Temple and Schur bounds for Cu₃Ni₂ as a strip of 3 edge-sharing triangles

Sites 1, 3, 5 are Cu²⁺ (s = 1/2); sites 2, 4 are Ni²⁺ (s = 1). H = Σ J Sᵢ·Sⱼ over 7 bonds (model values, cm⁻¹):
J = 40 on 1–2, 4–5
J = 30 on 1–3, 3–5
J = 25 on 3–4
J = 24 on 2–3
J = −4 on 2–4
Bound E(S), the lowest energy of total spin S, and find the ground state's spin.

Bounds are rounded outwards (lower ones down, upper ones up), and the squared elements w and the terms of Schur's sum are rounded up. Errors and differences come from the printed numbers.

With S(…) summing spins, H is H₀ = 40 S₁·S₂ + 40 S₄·S₅ + 25 S(1,2,4,5)·S₃ plus V = 5 S₁·S₃ − S₂·S₃ − 4 S₂·S₄ + 5 S₃·S₅. If S(1,2), S(4,5) and S(1,2,4,5) have spins a, b and c, H₀ has Kambe's levels ε = 20 a(a+1) + 20 b(b+1) − 12.5 c(c+1) + 12.5 S(S+1) − 119.375. Piece by piece,
  5 S₃·S(1,5) ≥ −5×(1/2)×(1 + 1) = −5
  −S₂·S₃ ≥ −1×(1/2) = −0.5
  −4 S₂·S₄ ≥ −4×1×1 = −4
So V ≥ −5 − 0.5 − 4 = −9.5.

By Weyl, a sector's nth level is at least its nth ε − 9.5; ρ is this bound for n = 2. Its first Kambe state has ⟨H⟩ = η ≥ E, where each bond of V adds J × projection factors × the dot product of the groups it joins. V's squared elements w to other states follow from 6j symbols, and only nonzero ones are listed. Temple gives E ≥ η − Σw/(ρ − η) if η < ρ. The Schur complement gives E ≥ L if L < ρ and Σ w/(ε − 9.5 − L) ≤ η − L.

S = 1/2, 6 multiplets: (a, b, c) = (1/2, 1/2, 1) at ε = −105, (1/2, 1/2, 0) at −80, (1/2, 3/2, 1) at −45, (3/2, 1/2, 1) at −45, …
  η = −105 + 5×(−1/6)×(−1) − 1×(2/3)×(−1) − 4×(4/3)×(4/3)×(1/4) + 5×(−1/6)×(−1) = −940/9, between −104.444445 and −104.444444, and ρ = −89.5.
  To (1/2, 1/2, 0) at −80: w = (5 + 4×1 − 5)²×1/48 < 0.33334
  To (1/2, 3/2, 1) at −45: w = (−8×4 + 3×5)²×1/162 < 1.784
  To (3/2, 1/2, 1) at −45: w = (3×5 + 3×1 − 8×4)²×1/162 < 1.2099
  To (3/2, 3/2, 1) at 15: w = 4²×10/81 < 1.9754
  Temple: E ≥ −104.444445 − 5.30264/14.944444 ≥ −104.7993.
  Schur: L = −104.5444 works, as 0.33334/15.0444 + 1.784/50.0444 + 1.2099/50.0444 + 1.9754/110.0444 ≤ 0.022158 + 0.035649 + 0.024177 + 0.017951 = 0.099935 ≤ 0.099955.

S = 3/2, 7 multiplets: (a, b, c) = (1/2, 1/2, 1) at ε = −67.5, (1/2, 3/2, 2) at −57.5, (3/2, 1/2, 2) at −57.5, (1/2, 3/2, 1) at −7.5, …
  η = −67.5 + 5×(−1/6)×(1/2) − 1×(2/3)×(1/2) − 4×(4/3)×(4/3)×(1/4) + 5×(−1/6)×(1/2) = −634/9, between −70.444445 and −70.444444, and ρ = −67.
  To (1/2, 3/2, 2) at −57.5: w = 5²×5/24 < 5.2084
  To (3/2, 1/2, 2) at −57.5: w = (5 + 1)²×5/24 = 7.5
  To (1/2, 3/2, 1) at −7.5: w = (−16×4 − 3×5)²×1/648 < 9.6312
  To (3/2, 1/2, 1) at −7.5: w = (3×5 + 3×1 + 16×4)²×1/648 < 10.377
  To (3/2, 3/2, 1) at 52.5: w = 4²×10/81 < 1.9754
  Temple: E ≥ −70.444445 − 34.692/3.444444 ≥ −80.5164, worse than Weyl's −77.
  Schur: L = −72.9537 works, as 5.2084/5.9537 + 7.5/5.9537 + 9.6312/55.9537 + 10.377/55.9537 + 1.9754/115.9537 ≤ 0.874818 + 1.259721 + 0.172129 + 0.185457 + 0.017037 = 2.509162 ≤ 2.509255.

Diagonalization certifies −104.519986 ≤ E(1/2) ≤ −104.519985. Errors from that upper end, relative to η − E ≈ −104.444444 + 104.519985 = 0.075541, with Schur and Ritz keeping the lowest Kambe states exactly:
  Weyl: ≥ −114.5 (13211%)
  Temple: ≥ −104.7993 (370%)
  1 state: ≥ −104.5444 (32%), ≤ −104.444444 (100%)
  2 states: ≥ −104.5336 (18%), ≤ −104.4556 (85%)
  4 states: ≥ −104.5219 (2.5%), ≤ −104.5040 (21%)
  5 states: ≥ −104.519989 (<0.01%), ≤ −104.519962 (0.030%)
Second-order perturbation theory, −104.444444 − 0.33334/25 − 1.784/60 − 1.2099/60 − 1.9754/120 ≈ −104.5241, is too low by 5.4% of η − E.

For other spins Weyl gives E(5/2) ≥ −19.5 from (3/2, 3/2, 3), E(7/2) ≥ 68 from (3/2, 3/2, 3). So S = 1/2 is lowest, by between −72.9537 + 104.519985 = 31.566285 and −70.444444 + 104.519986 = 34.075542 cm⁻¹.